A quantum dot of 14 unit cubes in two layers

Layer 1:
· · A B ·
C D E · ·
F · G H I

Layer 2:
· · · · ·
J K L · ·
M · · · N

Layers are stacked along z, with x to the right and y up the page. Bound the lowest eigenvalue λ of the continuum −∇² in the union of A to N, with ψ = 0 on its surface. Is the seven-point finite-difference eigenvalue a bound here?

Bounds are rounded outwards (lower ones down, upper ones up). Gaps come from the printed bounds.

Enlarging the dot lowers λ, so the enclosing 5×3×2 box gives λ ≥ π²(1/25 + 1/9 + 1/4) ≥ 3.958. The ball of the same volume 14, with a radius just under 1.4952, lies lower too (Faber–Krahn), so λ ≥ π²/1.4952² ≥ 4.414. Along a wall-to-wall chord of length ℓ, the kinetic energy is at least π²/ℓ² per unit probability. Summed over the axis-parallel chords through a point, 1/ℓ² is 1/9 + 1/9 + 1/4 = 17/36 in E; 1/9 + 1/4 + 1/4 = 11/18 in C and J; 1/9 + 1/9 + 1 = 11/9 in G; 1/9 + 1/4 + 1 = 49/36 in A, D, I, K and L; 1/4 + 1/4 + 1 = 3/2 in F and M; 1/9 + 1 + 1 = 19/9 in H; and no less in B and N. So λ ≥ 17π²/36 ≥ 4.660.

A plane section, which costs at least its own lowest level (certified separately), can replace two of the chords. Each cube then pays for its section and for the chord normal to it.

normal | sections and their lower bounds | a cheapest cube | λ ≥
x | CFJM 4.93; AEGL 8.10; DK, IN 12.33; B, H 19.73 | C: 4.93 + π²/9 | 6.02
y | CDEJKL 3.56; GHIN 9.35; AB, FM 12.33 | E: 3.56 + π²/9 | 4.65
z | ABCDEFGHI 7.32; JKLM 9.35; N 19.73 | C: 7.32 + π²/4 | 9.78

The inscribed 3×1×2 box CDEJKL gives λ ≤ 49π²/36 ≤ 13.44. A better trial state mixes the normalized ground states of three boxes, each extended by zero: u₁ on CDEJKL (3×1×2, level 13.44), u₂ on CFJM (1×2×2, level 14.81) and u₃ on AEG (1×3×1, level 20.84). Where they overlap, (∫uᵢuⱼ, ∫∇uᵢ·∇uⱼ) is (0.214, 1.30) for u₁u₂; (0.153, 0.718) for u₁u₃. These are rounded to the safe side, and ψ = 10u₁ + 6u₂ + u₃ has ∫ψ² ≥ 165.74 and ∫|∇ψ|² ≤ 2068.36, so λ ≤ 12.48.

Hersch's method gives each shared face its own number p, and adds p∫ψ² over that face to the energy on one side and −p∫ψ² on the other, which changes nothing in total. Each cube then separates into intervals with these Robin coefficients at their ends (∞ at walls), and λ is at least the lowest cube's level. The table gives each interval's two coefficients and its ground state, with rounded constants and coordinates measured within the cube, and adds up the exact levels, each rounded down.

cube | x ends: ground state | y | z | level ≥
A | (∞, 2.9): sin(2.44x) | (−2.2, ∞): sinh(2.14(1−y)) | (∞, ∞): sin(πz) | 5.96 − 4.58 + 9.86 = 11.24
B | (−2.9, ∞): sinh(2.88(1−x)) | (∞, ∞): sin(πy) | (∞, ∞): sin(πz) | −8.31 + 9.86 + 9.86 = 11.41
C | (∞, 0.8): sin(1.96x) | (1.4, ∞): sin(2.15(1−y)) | (∞, 0): sin(πz/2) | 3.83 + 4.61 + 2.46 = 10.90
D | (−0.8, −0.5): cosh(1.22(1−x) − 0.44) | (∞, ∞): sin(πy) | (∞, 0.1): sin(1.63z) | −1.49 + 9.86 + 2.66 = 11.03
E | (0.5, ∞): sin(1.84(1−x)) | (2.2, 2.2): cos(1.78y − 0.89) | (∞, 1.3): sin(2.12z) | 3.37 + 3.17 + 4.49 = 11.03
F | (∞, ∞): sin(πx) | (∞, −1.4): sinh(1.14y) | (∞, 0): sin(πz/2) | 9.86 − 1.31 + 2.46 = 11.01
G | (∞, 2.9): sin(2.44x) | (∞, −2.2): sinh(2.14y) | (∞, ∞): sin(πz) | 5.96 − 4.58 + 9.86 = 11.24
H | (−2.9, 2.2): cosh(2.90(1−x) + 0.99) | (∞, ∞): sin(πy) | (∞, ∞): sin(πz) | −8.43 + 9.86 + 9.86 = 11.29
I | (−2.2, ∞): sinh(2.14(1−x)) | (∞, ∞): sin(πy) | (∞, 2.9): sin(2.44z) | −4.58 + 9.86 + 5.96 = 11.24
J | (∞, 0.9): sin(1.99x) | (1.4, ∞): sin(2.15(1−y)) | (0, ∞): cos(πz/2) | 3.97 + 4.61 + 2.46 = 11.04
K | (−0.9, 0.2): cosh(1.06(1−x) + 0.19) | (∞, ∞): sin(πy) | (−0.1, ∞): sin(1.50(1−z)) | −1.13 + 9.86 + 2.26 = 10.99
L | (−0.2, ∞): sin(1.43(1−x)) | (∞, ∞): sin(πy) | (−1.3, ∞): sinh(0.978(1−z)) | 2.05 + 9.86 − 0.96 = 10.95
M | (∞, ∞): sin(πx) | (∞, −1.4): sinh(1.14y) | (0, ∞): cos(πz/2) | 9.86 − 1.31 + 2.46 = 11.01
N | (∞, ∞): sin(πx) | (∞, ∞): sin(πy) | (−2.9, ∞): sinh(2.88(1−z)) | 9.86 + 9.86 − 8.31 = 11.41

Hence λ ≥ 10.90, set by C, which beats the planes' 9.78. Subdividing tightens this. Each row below uses the optimal p on its grid for the lower bound, and Rayleigh–Ritz with piecewise triquadratic functions for the upper one. Graded parts grow as 1:3:5 from both ends.

parts per side | numbers p | functions | lower | upper | gap/upper | time
1 | 16 | 33 | 11.02 | 12.06 | 8.6% | 10 ms
2 equal | 232 | 531 | 11.24 | 11.88 | 5.4% | 40 ms
4 equal | 2272 | 5607 | 11.50 | 11.80 | 2.5% | 0.3 s
4 graded | 2272 | 5607 | 11.57 | 11.78 | 1.8% | 0.4 s
6 graded | 8136 | 20603 | 11.662 | 11.763 | 0.86% | 2.4 s

On a box, the seven-point Laplacian always underestimates λ. On this region it gives, in floating point:

spacing | inner points | eigenvalue | verdict
1/2 | 33 | 10.917 | too low
1/3 | 182 | 11.536 | too low
1/4 | 531 | 11.704 | inside the enclosure
1/6 | 2165 | 11.787 | too high
1/8 | 5607 | 11.799 | too high

It errs on both sides, so it is no bound of either kind.